Two-dimensional He⁺ in a harmonic well and in an electric field of 5, odd in x: a lower bound from the local energy, built term by term

An electron moves in the xz plane at distance r from a nucleus of charge 2 fixed at the origin. A harmonic trap centred on the origin has frequency 3 along z and 0 across. An electric field of 5 is parallel to z. E is the lowest level that is odd in x. In atomic units
  H = −∇²/2 + V, with V = −2/r + 5z + 9z²/2.
A large variational calculation gives E ≈ −0.99393 (computed). The task is to prove a lower bound without a basis set.

The configurations are |z| ≤ r. The lowest state is unique and has no nodes beyond those that its symmetry forces, so it is χ times a function of r and z, where χ = x. As ∇²χ = 0, ∇²(χf) = χΔf, where Δf = ∇²f + 2∇χ·∇f/χ. Then
  |∇r|² = 1, |∇z|² = 1, ∇r·∇z = z/r, Δr = 3/r, Δz = 0.

The local energy of φ = χ exp(−S) is
  W = Hφ/φ = V + ΔS/2 − |∇S|²/2.
For any state ψ of this form, integration by parts gives ⟨ψ|H − W|ψ⟩ = ∫|∇ψ − ψ∇φ/φ|²/2 ≥ 0, so E ≥ inf W (Barta's inequality). Here S must be finite inside the region. It may have cusps, but no kink across a line, which would add a delta function to W. W is concave in the coefficients of S, so optimizing them is a convex problem with one constraint for each configuration, and only a few constraints are active. Adding a multiple of f to S changes W at the rate Δf/2 − ∇S·∇f. It can raise the best bound by at most its coefficient times the sum of these rates, weighted by the active constraints' Lagrange multipliers. Limits are for ε → 0⁺. Where W diverges, the constraint is that its leading coefficient is not negative, and the rates are those of that coefficient. The rates use the printed coefficients. Multipliers and optimized values are only computed. The multipliers add up to 1, apart from those where W diverges, and negligible ones are left out. “Proved” means that W ≥ the bound, with its denominators cleared, was verified rigorously for all configurations by Bernstein subdivision. Proved bounds are rounded down, and the gaps and their percentages come from the bounds and E as printed.

Start with S = αr + βz, for which
  W = (3α − 4)/(2r) − α²/2 − β²/2 − αβz/r + 5z + 9z²/2.
With β = 0 and α = 1.34, E ≥ −2.29 is proved, which leaves a gap of 1.3 to the computed E.
At the optimum, the active constraints are:
  (1) r = 1/ε + 0.5, z = −0.5 (far away, at 90° to +z): W → −α²/2 − β²/2 − 11/8, multiplier 1
  (2) r = ε, z = 0 (at the origin, at 90° to +z): εW → 3α/2 − 2, multiplier 0.89
Constraint (1) lies on r = 1/ε + ℓ, z = −ℓ for some ℓ, where
  W → −α²/2 − β²/2 − 5ℓ + 9ℓ²/2.

Each new term comes from a scan of simple ones, with constants sized from the variational wave function. Every candidate in turn is added, with all the coefficients roughly optimized, and one is picked by how much of the gap it closes, with a penalty for a long Δf. The other candidates shown are sampled afterwards, favouring those that gain, but leaving out any that beat it or nearly tie. Pairs of the candidates shown are tried too, though some may be skipped. A pair is kept only if it looks clearly better than those tried that include the term picked and have no tiny coefficient. The search also tries dropping a term that it added earlier, or changing any constant in it. These tries are reported only when they are adopted.

Round 1. About 45 candidates are tried for a term γf, including these:
  f = ln(0.3 + r + z), Δf = 3/(r(0.3 + r + z)) − 2/(0.3 + r + z)² − 2z/(r(0.3 + r + z)²).
  f = z/(5 + r), Δf = 2z/(5 + r)³ − 5z/(r(5 + r)²).
  f = z², Δf = 2.
  f = r²/(0.5 + r), Δf = 8/(0.5 + r) − 7r/(0.5 + r)² + 2r²/(0.5 + r)³.
  f = z³/(5 + r), Δf = 6z/(5 + r) − 9z³/(r(5 + r)²) + 2z³/(5 + r)³.
With all the coefficients optimized again:
  f | rates at (1), (2) | weighted sum | best γ | bound
  ln(0.3 + r + z) | 0, 5 | 4.5 | 0.058 | −2.18
  z/(5 + r) | 0, 0 | 0 | no gain (meaning under about 1% of what is left to gain)
  z² | 1, 0 | 1 | 0.83 | −1.54
  r²/(0.5 + r) | −1.3, 0 | −1.3 | −0.17 | −2.15
  z³/(5 + r) | 0, 0 | 0 | no gain
Keep z², so that S = αr + βz + γz².
With γ = 0.8, β = 1.05 and α = 1.37, E ≥ −1.55 is proved, which leaves a gap of 0.56.
At the optimum, the active constraints are:
  (1) r = 1/ε + 0.5, z = −0.5 (far away, at 90° to +z): W → −α²/2 − β²/2 + βγ − γ²/2 + γ − 11/8, multiplier 0.54
  (2) r = 0.89, z = −0.89 (along −z): multiplier 0.31
  (3) r = 0.19, z = 0.19 (along +z): multiplier 0.15
Constraint (2) lies on r = ℓ, z = −ℓ for some ℓ, where
  W = (3α − 4)/(2ℓ) + γ − 5ℓ + 9ℓ²/2 − (α − β + 2γℓ)²/2.

Round 2. About 45 candidates are tried for a term δf, including these:
  f = z²/(1 + r)², Δf = 2/(1 + r)² − 14z²/(r(1 + r)³) + 6z²/(1 + r)⁴.
  f = ln(0.1 + z²), Δf = 2/(0.1 + z²) − 4z²/(0.1 + z²)².
  f = ln(0.5 + r − z), Δf = 3/(r(0.5 + r − z)) − 2/(0.5 + r − z)² + 2z/(r(0.5 + r − z)²).
  f = z/(1 + r²), Δf = 8r²z/(1 + r²)³ − 12z/(1 + r²)².
With all the coefficients optimized again:
  f | rates at (1), (2), (3) | weighted sum | best δ | bound
  z²/(1 + r)² | 0, −0.92, −0.64 | −0.38 | −1.4 | −1.27
  ln(0.1 + z²) | −0.51, −4.3, −4.2 | −2.2 | −0.053 | −1.45
  ln(0.5 + r − z) | 0, −1.2, 16 | 2.0 | 0.32 | −1.30
  z/(1 + r²) | 0, 1.3, −3.5 | −0.12 | −0.11 | −1.53
Keep z²/(1 + r)², so that S = αr + βz + γz² + δz²/(1 + r)².
With δ = −1.4, γ = 1.19, β = 1.4 and α = 1.46, E ≥ −1.28 is proved, which leaves a gap of 0.29.
At the optimum, the active constraints are:
  (1) r = 2.43, z = −0.66 (at 106° to +z): multiplier 0.74
  (2) r = 0.22, z = 0.13 (at 54° to +z): multiplier 0.18
  (3) r = 1.6, z = −1.6 (along −z): multiplier 0.04
  (4) r = 1/ε + 0.5, z = −0.5 (far away, at 90° to +z): W → −α²/2 − β²/2 + βγ − γ²/2 + γ − 11/8, multiplier 0.04

Round 3. About 45 candidates are tried for a term ηf, including these:
  f = ln(0.3 + r + z).
  f = z³/(0.5 + r)³, Δf = 6z/(0.5 + r)³ − 27z³/(r(0.5 + r)⁴) + 12z³/(0.5 + r)⁵.
  f = z/(0.5 + r), Δf = 2z/(0.5 + r)³ − 5z/(r(0.5 + r)²).
  f = ln(0.5 + r − z).
  f = z³/(0.5 + r), Δf = 6z/(0.5 + r) − 9z³/(r(0.5 + r)²) + 2z³/(0.5 + r)³.
  f = z/(1 + r²).
With all the coefficients optimized again:
  f | rates at (1), (2), (3), (4) | weighted sum | best η | bound
  ln(0.3 + r + z) | −0.39, −0.50, 3.1, 0 | −0.25 | no gain
  z³/(0.5 + r)³ | −0.061, 0.35, 1.4, 0 | 0.074 | 0.15 | −1.262
  z/(0.5 + r) | 0.081, −5.2, 0.80, 0 | −0.84 | −0.24 | −1.139
  ln(0.5 + r − z) | −0.46, 10, −1.8, 0 | 1.4 | 0.30 | −1.117
  z³/(0.5 + r) | −0.49, 0.31, 9.7, 0 | 0.081 | no gain
  z/(1 + r²) | −0.0042, −2.8, −0.050, 0 | −0.51 | −0.47 | −1.136
Keep ln(0.5 + r − z), so that S = αr + βz + γz² + δz²/(1 + r)² + η ln(0.5 + r − z).
With η = 0.3, δ = −0.8, γ = 1.22, β = 1.66 and α = 1.13, E ≥ −1.122 is proved, which leaves a gap of 0.13.
At the optimum, the active constraints are:
  (1) r = 1.31, z = −0.48 (at 111° to +z): multiplier 0.64
  (2) r = 0.57, z = 0.11 (at 79° to +z): multiplier 0.2
  (3) r = 1.22, z = −1.22 (along −z): multiplier 0.16

Round 4. About 40 candidates are tried for a term ζf, including these:
  f = ln(5 + r² − z²), Δf = 6/(5 + r² − z²) − 4r²/(5 + r² − z²)² + 4z²/(5 + r² − z²)².
  f = z/(1 + r²).
  f = ln(1 + r + z), Δf = 3/(r(1 + r + z)) − 2/(1 + r + z)² − 2z/(r(1 + r + z)²).
  f = z³/(1 + r)³, Δf = 6z/(1 + r)³ − 27z³/(r(1 + r)⁴) + 12z³/(1 + r)⁵.
  f = ln(0.5 + r² − z²), Δf = 6/(0.5 + r² − z²) − 4r²/(0.5 + r² − z²)² + 4z²/(0.5 + r² − z²)².
One more from the sample is left out, because its weighted sum of rates is unreliable.
With all the coefficients optimized again:
  f | rates at (1), (2), (3) | weighted sum | best ζ | bound
  ln(5 + r² − z²) | −0.060, 0.24, 0.6 | 0.11 | 0.92 | −1.045
  z/(1 + r²) | 0.027, −1.6, 0.52 | −0.22 | −0.16 | −1.098
  ln(1 + r + z) | −0.18, −0.98, 1.2 | −0.12 | −0.14 | −1.103
  z³/(1 + r)³ | −0.10, 0.065, 0.75 | 0.069 | 0.080 | −1.113
  ln(0.5 + r² − z²) | −0.72, 0.79, 6 | 0.66 | 0.026 | −1.109
Keep ln(5 + r² − z²), so that S = αr + βz + γz² + δz²/(1 + r)² + η ln(0.5 + r − z) + ζ ln(5 + r² − z²).
With ζ = 0.9, η = 0.5, δ = −0.44, γ = 1.356, β = 1.795 and α = 0.703, E ≥ −1.047 is proved, which leaves a gap of 0.053.
At the optimum, the active constraints are:
  (1) r = 1.68, z = −0.52 (at 108° to +z): multiplier 0.69
  (2) r = 0.41, z = −0.15 (at 111° to +z): multiplier 0.16
  (3) r = 1.1, z = −1.1 (along −z): multiplier 0.12
  (4) r = 1.3, z = 1.2 (at 23° to +z): multiplier 0.03

Round 5. Try other constants in the term z²/(1 + r)², written as z²/(k + r)²:
  k = 0.2: −1.070
  k = 0.5: −1.056
  k = 3: −1.031
  k = 5: −1.039
Keep k = 3, so that S = αr + βz + γz² + δz²/(3 + r)² + η ln(0.5 + r − z) + ζ ln(5 + r² − z²).
With ζ = 0.8, η = 0.43, δ = −3.1, γ = 1.421, β = 1.76 and α = 0.7633, E ≥ −1.033 is proved, which leaves a gap of 0.039.

So far, S = 0.7633r + 1.76z + 1.421z² − 3.1z²/(3 + r)² + 0.43 ln(0.5 + r − z) + 0.8 ln(5 + r² − z²)
gives E ≥ −1.033. The gap is 3.0% of the first one. Optimized, all the terms give −1.031, and leaving out one that was added earlier would give:
  without z²: −2.16
  without z²/(3 + r)²: −1.129
  without ln(0.5 + r − z): −1.29

The search went further. Those steps are left out, as each gained little or was not proved, but they did lead to a better bound. The best one proved is E ≥ −1.028, which leaves a gap of 0.034, and comes from
  S = 0.58r + 1.772z + 1.436z² − 2z²/(3 + r)² + 0.585 ln(0.5 + r − z) + 1.1 ln(5 + r² − z²) + 0.2z/(1 + r).